Bottom of the lowest band, from local energies, in a body-centred cubic lattice with space group I4₁32

A particle in the infinite continuum has H = −∇² + V, where

V = 0.2 C₁ + 0.3 C₂
C₁ = sin(x + y) + sin(x − y) + cyclic
C₂ = sin 2x cos y sin z + cyclic

Lengths are in units of a/2π and energies of (2πħ/a)²/2m, for a cube of side a. Reciprocal vectors G = (h, j, l) have integer entries with h + j + l even, and |G|² = h² + j² + l². Bound the least energy E₀, which is measured from V's mean. “+ cyclic” adds the two images, under x → y → z → x, of all the terms before it in its sum.

Bounds are rounded outwards (lower ones down, upper ones up). Percentages come from the printed numbers.

Term by term V ≥ −(0.2×6 + 0.3×3) = −2.1, and subdividing the cell proves V ≥ v = −0.434. To improve on E₀ ≥ −0.434, write H = (∇ + ∇S)†·(∇ + ∇S) + ε, with S real and periodic. Here ε = V + ∇²S − |∇S|² is the local energy of exp(−S). The first term is nonnegative and annihilates exp(−S), so min ε ≤ E₀ ≤ max ε (Barta).

Build S from C₁ and C₂. Each symmetrized wave C below has −∇²C = tC, so its coefficient in ∇Cᵢ·∇Cⱼ is that in CᵢCⱼ times (tᵢ + tⱼ − t)/2.

wave | t | size at most
C₁ | 2 | 6
C₂ | 6 | 3
C₃ = cos(2x + 2y) + cos(2x − 2y) + cyclic | 8 | 6
C₄ = sin 3x cos y − cos 3x sin z + cyclic | 10 | 6
C₅ = sin 2x sin 2y sin 2z | 12 | 1
C₆ = sin 3x sin 2y cos z − cos 3x sin y sin 2z + cyclic | 14 | 6
C₇ = cos 3x cos 2y sin z + sin 3x cos y cos 2z + cyclic | 14 | 6
C₈ = cos 4x + cos 4y + cos 4z | 16 | 3
C₉ = cos 4x cos 2y − cos 4x cos 2z + cyclic | 20 | 6
C₁₀ = cos 3x sin 3y sin 2z + cyclic | 22 | 3
C₁₁ = cos 4x cos 2y cos 2z + cyclic | 24 | 3

C₁² = 3 + 4 C₂ − (1/2) C₃, so |∇C₁|² = 6 − 4 C₂ + C₃
C₁C₂ = (1/2) C₁ + (1/2) C₄ + (3/2) C₅ − (1/2) C₇, so ∇C₁·∇C₂ = (3/2) C₁ − (1/2) C₄ − 3 C₅ + (3/2) C₇
C₂² = 3/8 + (1/4) C₂ − (1/16) C₃ + (1/4) C₆ − (1/8) C₈ − (1/8) C₉ − (1/4) C₁₀ + (1/8) C₁₁, so |∇C₂|² = 9/4 + (3/4) C₂ − (1/8) C₃ − (1/4) C₆ + (1/4) C₈ + (1/2) C₉ + (5/4) C₁₀ − (3/4) C₁₁

For S = s₁C₁ + s₂C₂, ε has mean −6 s₁² − 2.25 s₂², and its terms include C₁ times 0.2 − 2 s₁ − 3 s₁s₂ and C₂ times 0.3 − 6 s₂ + 4 s₁² − 0.75 s₂².

The coefficients 0.1 and 0.05 would make ∇²S cancel V. Tuned for a term-by-term estimate, S = 0.092 C₁ + 0.055 C₂ gives
ε = −0.05759025 + 0.00082 C₁ + 0.00158725 C₂ − 0.008085875 C₃ + 0.00506 C₄ + 0.03036 C₅ + 0.00075625 C₆ − 0.01518 C₇ − 0.00075625 C₈ − 0.0015125 C₉ − 0.00378125 C₁₀ + 0.00226875 C₁₁.
The waves add up to at most 0.24403 in size, so E₀ ≥ −0.3017.

Tuned for the true minimum, S = 0.083 C₁ + 0.047 C₂ gives
ε = −0.04630425 + 0.022297 C₁ + 0.04389925 C₂ − 0.006612875 C₃ + 0.003901 C₄ + 0.023406 C₅ + 0.00055225 C₆ − 0.011703 C₇ − 0.00055225 C₈ − 0.0011045 C₉ − 0.00276125 C₁₀ + 0.00165675 C₁₁.
At (0, 0, 0), ε ≈ −0.0827, and subdivision proves −0.0838 ≤ ε ≤ 0.130 everywhere.

Since min ε is concave in S, it can be maximized numerically, and then proved by subdivision. The listed waves join S in order of their terms' sizes in the last ε above. The shortfall is measured from the upper end of −0.05767 ≤ E₀ ≤ −0.05766, which Ritz's method and a Schur complement give in 636 fully symmetric functions (the ground state is positive, so it has that symmetry).

waves in S | rounded coefficients of C₁, C₂ | E₀ ≥ | relative shortfall | time
C₁ and C₂ | 0.083, 0.047 | −0.0826 | 43% | 1.4 s
+ C₃, C₇ | 0.087, 0.050 | −0.0782 | 36% | 0.8 s
+ C₄, C₅, C₁₀ | 0.091, 0.054 | −0.0628 | 8.9% | 0.6 s
+ C₆, C₈, C₉, C₁₁ | 0.092, 0.054 | −0.0593 | 2.8% | 0.7 s

Add one wave to C₁ and C₂ and optimize again, for six of the nine others. C₃ with a rounded coefficient of −0.00037 gives E₀ ≥ −0.0792 (removing 14% of the shortfall) and C₁₀ with 9.8×10⁻⁵ gives −0.0816 (4.0%). C₄, C₅, C₇ and C₉ each remove little or nothing.

Second-order perturbation theory gives −0.2²×3/2 − 0.3²×(3/8)/6 ≈ −0.06563, which is provably too low, by about 14% of |E₀|.